The spin of six strongly repelling electrons on a seven-site cluster with 12 bonds

The seven sites have one orbital each, and the 12 bonds are 1–2–…–7, 1–7, 2–6, 2–7, 3–5, 3–7 and 4–6. The Hamiltonian is H = −t Σ hᵢⱼ + U Σ nᵢ↑nᵢ↓, where hᵢⱼ = Σσ (c†ᵢσ cⱼσ + h.c.) hops along a bond. Here t = 1, so energies are in units of t.

This finite Hubbard model holds six electrons, and E(S) is its lowest energy with total spin S. Which spin does the ground state have at large U, and from which U on can that be proved?

Each U that suffices for the proof is rounded up, as are bounds marked ≤. Ratios come from the printed numbers.

The one-electron levels are −3.56155, −1.56155, 0, 0.56155, 1 (twice) and 2.56155. The fully polarized state fills the lowest six, for an energy of −2.5616 at any U. There is one hole, and the product of the matrix elements −t is negative around the loop through sites 1, 2 and 7, so Nagaoka's sign condition fails. Let T be the hopping, P project on states with no doubly occupied site, and Q = 1 − P. At U = ∞ only PTP is left.

S | multiplets in P | in Q | lowest of T | lowest of PTP
0 | 35 | 455 | −10.2462 | −3.0000
1 | 63 | 525 | −9.6847 | −3.0883
2 | 35 | 105 | −7.1231 | −2.9017
3 | 7 | 0 | −2.5616 | −2.5616

The triplet wins at U = ∞, and since that state feels no repulsion, its energy E* ≈ −3.0883 is an upper bound at every U. For another spin, let γ be the height of PTP above E*, and κ the depth of T below E*, so that Q(H − E*)Q ≥ U − κ. With B = QTP, the Schur complement shows that this spin lies above E* once U > κ + ‖B(PTP − E*)⁻¹B†‖, and more crudely once U > κ + ‖B‖²/γ. For S = 0 the crude value is about 7.1579 + 25.97/0.0883. Keeping all of QHQ gives the exact U at which the spin passes E*. Each value is rounded up and verified (0.1 s in all), and covers every larger U. S = 3 has no states in Q, and stays above E*.

S | κ | γ | ‖B‖² | U that suffices: crude | with the resolvent | with all of QHQ
0 | 7.1579 | 0.0883 | 25.97 | 302 | 245 | 237
2 | 4.0348 | 0.1866 | 15.57 | 87.5 | 77.1 | 71.8

So the ground state is a triplet for every U ≥ 237. The crude test asks for 1.27 times that, and the resolvent for 1.03 times. The triplet's own energy is lower at finite U, and an upper bound found at one U holds for all smaller U. Using it in place of E* extends the proof a step at a time.

from U | E(1) ≤ | first other spin to reach it | proved down to U
237 | −3.1801 | 0 | 116
116 | −3.2751 | 0 | 75.4
75.4 | −3.3744 | 0 | 55.1
55.1 | −3.4778 | 0 | 42.9
42.9 | −3.5859 | 0 | 34.8
34.8 | −3.6980 | 0 | 29
29 | −3.8150 | 0 | 24.7
24.7 | −3.9351 | 0 | 21.3

Together these prove S = 1 for all U ≥ 21.3, where we stop. Uncertified values of E(S) − E*, for the spins that depend on U, are:

U | S = 0 | S = 1 | S = 2
10 | −1.747 | −1.908 | −1.014
20 | −0.902 | −1.033 | −0.458
50 | −0.323 | −0.428 | −0.080
100 | −0.120 | −0.216 | 0.052
200 | −0.016 | −0.109 | 0.119
500 | 0.046 | −0.044 | 0.160
1000 | 0.067 | −0.022 | 0.173

Other electron numbers N < 7 go the same way.

N | E* | other S | κ | γ | ‖B‖² | U with the resolvent | with all of QHQ
2 | −5.9559 (S = 0) | 1 | −0.8328 | 0.8328 | 0.00 | 0 | 0
3 | −6.5275 (S = 1/2) | 3/2 | −1.4044 | 1.4044 | 0.00 | 0 | 0
4 | −6.2282 (S = 0) | 1 | 2.4565 | 0.6693 | 17.77 | 21.7 | 15.4
4 | the same | 2 | −1.6667 | 1.6667 | 0.00 | 0 | 0
5 | −4.8603 (S = 1/2) | 3/2 | 3.2628 | 0.4187 | 16.99 | 30.6 | 24.6
5 | the same | 5/2 | −1.2988 | 1.2988 | 0.00 | 0 | 0